Two qubits with Heisenberg exchange, and two modes with rotating-wave and anisotropic coupling

With Pauli matrices X, Y, Z and untruncated oscillators a and b, in units of a's quantum,
H = −0.5(X₁X₂ + Y₁Y₂ + Z₁Z₂) + a†a + 1.5b†b + [(0.3(X₁ − X₂) − 0.3i(Y₁ − Y₂))a† + h.c.] + [(0.4X₂ − 0.2iY₂)b† + h.c.].
Bound the ground energy E from below, by sums of squares and by constraints on the ground state's moments.

Bounds are rounded outwards (lower ones down, upper ones up). Gaps and percentages come from the printed numbers, unless stated otherwise.

H is real and commutes with Z₁Z₂(−1)^(a†a + b†b). A Ritz state with up to 6 quanta gives E ≤ −0.91831145, which is S ≈ 0.418 below the uncoupled level at −0.500. Dropping the squares A†A with A = 0.3(X₁ − X₂) − 0.3i(Y₁ − Y₂) + a and 1.5A†A with A = (4/15)X₂ − (2/15)iY₂ + b leaves −37/75 − 0.18Z₁ − (43/150)Z₂ − 0.32(X₁X₂ + Y₁Y₂) − 0.5Z₁Z₂, so E ≥ −1.4600, a gap of 1.3 S.

Any other squares A†A may be dropped too, if what remains acts on the qubits alone. Letting A combine a, a†, b, b† and qubit operators of the same symmetry gives −0.9646, closing 91% of that gap. Further terms in A, the best pair first, with the runners-up in brackets:
Z₂a and Z₂a†: −0.9305, 98% closed (in their place, the pair with Z₁a would reach about −0.9381 and that with Z₂b −0.9448).
Z₂b and Z₂b†: −0.9242, 99% closed (in their place, the pair with Z₁Z₂a would reach about −0.9245 and that with Z₁a −0.9269).
Z₁a and Z₁a†: −0.91891, 99.9% closed (in their place, the pair with Z₁Z₂a would reach about −0.91891 and that with X₁X₂b −0.92254).

Pruned and rounded, such a certificate is H = R + Σ Qᵢⱼvᵢ†vⱼ, with Q positive semidefinite and given by its lower triangle:
v = (X₁, iY₁, X₂, iY₂, Z₁X₂, iZ₁Y₂, a, a†, b, b†),
Q = [0.138; 0.045, 0.14; −0.122, −0.048, 0.222; −0.029, −0.12, −0.024, 0.138; −0.061, −0.099, 0.042, 0.093, 0.082; −0.101, −0.064, 0.11, 0.04, 0.062, 0.087; 0.201, −0.2, −0.207, 0.218, 0.088, −0.09, 0.889; 0.099, 0.1, −0.093, −0.082, −0.088, −0.09, 0, 0.111; 0.047, −0.048, 0.356, −0.161, −0.042, 0.043, 0.052, 0, 1.473; −0.047, −0.048, 0.044, 0.039, 0.042, 0.043, 0, −0.052, 0, 0.027].
Expanding reproduces H's terms with oscillators, for example:
X₁a: 0.201 + 0.099 = 0.3
iY₁a: 0.2 + 0.1 = 0.3
X₂a: −0.207 − 0.093 = −0.3
iY₂a: −0.218 − 0.082 = −0.3
X₂b: 0.356 + 0.044 = 0.4
iY₂b: 0.161 + 0.039 = 0.2
a†a: 0.889 + 0.111 = 1
b†b: 1.473 + 0.027 = 1.5
X₁b: 0.047 − 0.047 = 0
iY₁b: 0.048 − 0.048 = 0
What remains is R = −0.945 − 0.074Z₁ + 0.076Z₂ − 0.058(X₁X₂ + Y₁Y₂) − 0.094Z₁Z₂, whose lowest eigenvalue gives E ≥ −1.041. This short version closes 77% of the first gap.

Allowing every A that is linear in the oscillators is the same as minimizing ⟨H⟩ over moments of degree 2 with all ⟨A†A⟩ ≥ 0, and gives −0.918364. An eigenstate also has ⟨[H, O]⟩ = 0, which that optimum violates. Of the most violated cases, these four gain most, with shares from unrounded bounds:
[H, X₂b] = −0.4 − 0.2Z₂ − 1.5X₂b + i(Y₁Z₂b − Z₁Y₂b) − 0.6(Z₂ab − Z₂a†b) + 0.4(Z₂b² − Z₂b†b) has the mean 0.0015. Imposed alone, it closes 1.4% of what is left.
[H, Z₁X₂b] = −0.4Z₁ − 0.2Z₁Z₂ + i(Y₁b − Y₂b) − 1.5Z₁X₂b − 0.6(X₁X₂ab − X₁X₂a†b + Z₁Z₂ab − Z₁Z₂a†b) − 0.6i(Y₁X₂ab + Y₁X₂a†b) + 0.4(Z₁Z₂b² − Z₁Z₂b†b) has the mean 0.0014. Imposed alone, it closes 1.1% of what is left.
[H, iY₂b] = −0.2 − 0.4Z₂ − 1.5iY₂b + X₁Z₂b − Z₁X₂b + 0.6(Z₂ab + Z₂a†b) − 0.8(Z₂b² + Z₂b†b) has the mean −0.0014. Imposed alone, it closes 1.0% of what is left.
[H, iZ₁Y₂b] = −0.2Z₁ − 0.4Z₁Z₂ + X₁b − X₂b − 1.5iZ₁Y₂b − 0.6i(X₁Y₂ab − X₁Y₂a†b) + 0.6(Y₁Y₂ab + Y₁Y₂a†b + Z₁Z₂ab + Z₁Z₂a†b) − 0.8(Z₁Z₂b² + Z₁Z₂b†b) has the mean −0.0014. Imposed alone, it closes under 1% of what is left.
A ground state has ⟨O†[H, O]⟩ ≥ 0 as well, since O cannot lower its energy. The cases that limit the fourth moments are
O = a²: ⟨0.6(X₁a†²a − X₂a†²a) − 0.6i(Y₁a†²a − Y₂a†²a) + 2a†²a²⟩ ≤ 0.
O = ab: ⟨0.4X₂a†b†a − 0.2iY₂a†b†a + 0.3(X₁a†b†b − X₂a†b†b) − 0.3i(Y₁a†b†b − Y₂a†b†b) + 2.5a†b†ab⟩ ≤ 0.
O = b²: ⟨0.8X₂b†²b − 0.4iY₂b†²b + 3b†²b²⟩ ≤ 0.

In the table O runs over the products whose commutator fits the degree, and ⟨Oᵢ†[H, Oⱼ]⟩ is a positive matrix. A row keeps the bound from a subset of its constraints if that came out higher.
constraints | moments | lower bound | gap/S | time
degree 2: squares | 65 | −0.918364 | 1.3e-4 | 20 ms
and [H, O] | 65 | −0.918352 | 9.7e-5 | 30 ms
and O†[H, O] | 65 | −0.918352 | 9.7e-5 | 60 ms
degree 4: squares alone | 291 | −0.918364 | 1.3e-4 | 0.3 s
and O†[H, O] for O = a², ab, b² | 291 | −0.91831149 | 9.6e-8 | 0.2 s
and [H, O] | 291 | −0.91831148 | 7.2e-8 | 0.2 s
and O†[H, O] | 291 | −0.91831148* | 7.2e-8 | 1 s
*Proved, but the solver was too inaccurate to tell whether these constraints give more.
Squares of degree 4 alone gain nothing, as their quartic terms cannot cancel. The solver's residuals are bounded with the ground state's ‖aᵏψ‖ ≤ 1.2ᵏ and ‖bᵏψ‖ ≤ 0.4ᵏ, which follow from taking those powers for O. Maximizing ⟨H⟩ under the last row's constraints gives E ≤ −0.91817 with no trial state.

With ⟨H⟩ held below the Ritz bound, the sixth row encloses these moments of the equal mixture of ground states:
moment | first row's optimum (uncertified) | proved
⟨X₁X₂⟩ | 0.009 | [0.0090, 0.0091]
⟨Y₁Y₂⟩ | −0.109 | [−0.1087, −0.1086]
⟨Z₁Z₂⟩ | 0.719 | [0.7188, 0.7189]
⟨X₁a⟩ | −0.248 | [−0.2481, −0.2480]
⟨iY₁a⟩ | −0.262 | [−0.2625, −0.2623]
⟨X₂a⟩ | 0.208 | [0.2077, 0.2078]
⟨iY₂a⟩ | 0.212 | [0.2118, 0.2119]
⟨X₂b⟩ | −0.244 | [−0.2434, −0.2433]
⟨iY₂b⟩ | −0.213 | [−0.2135, −0.2134]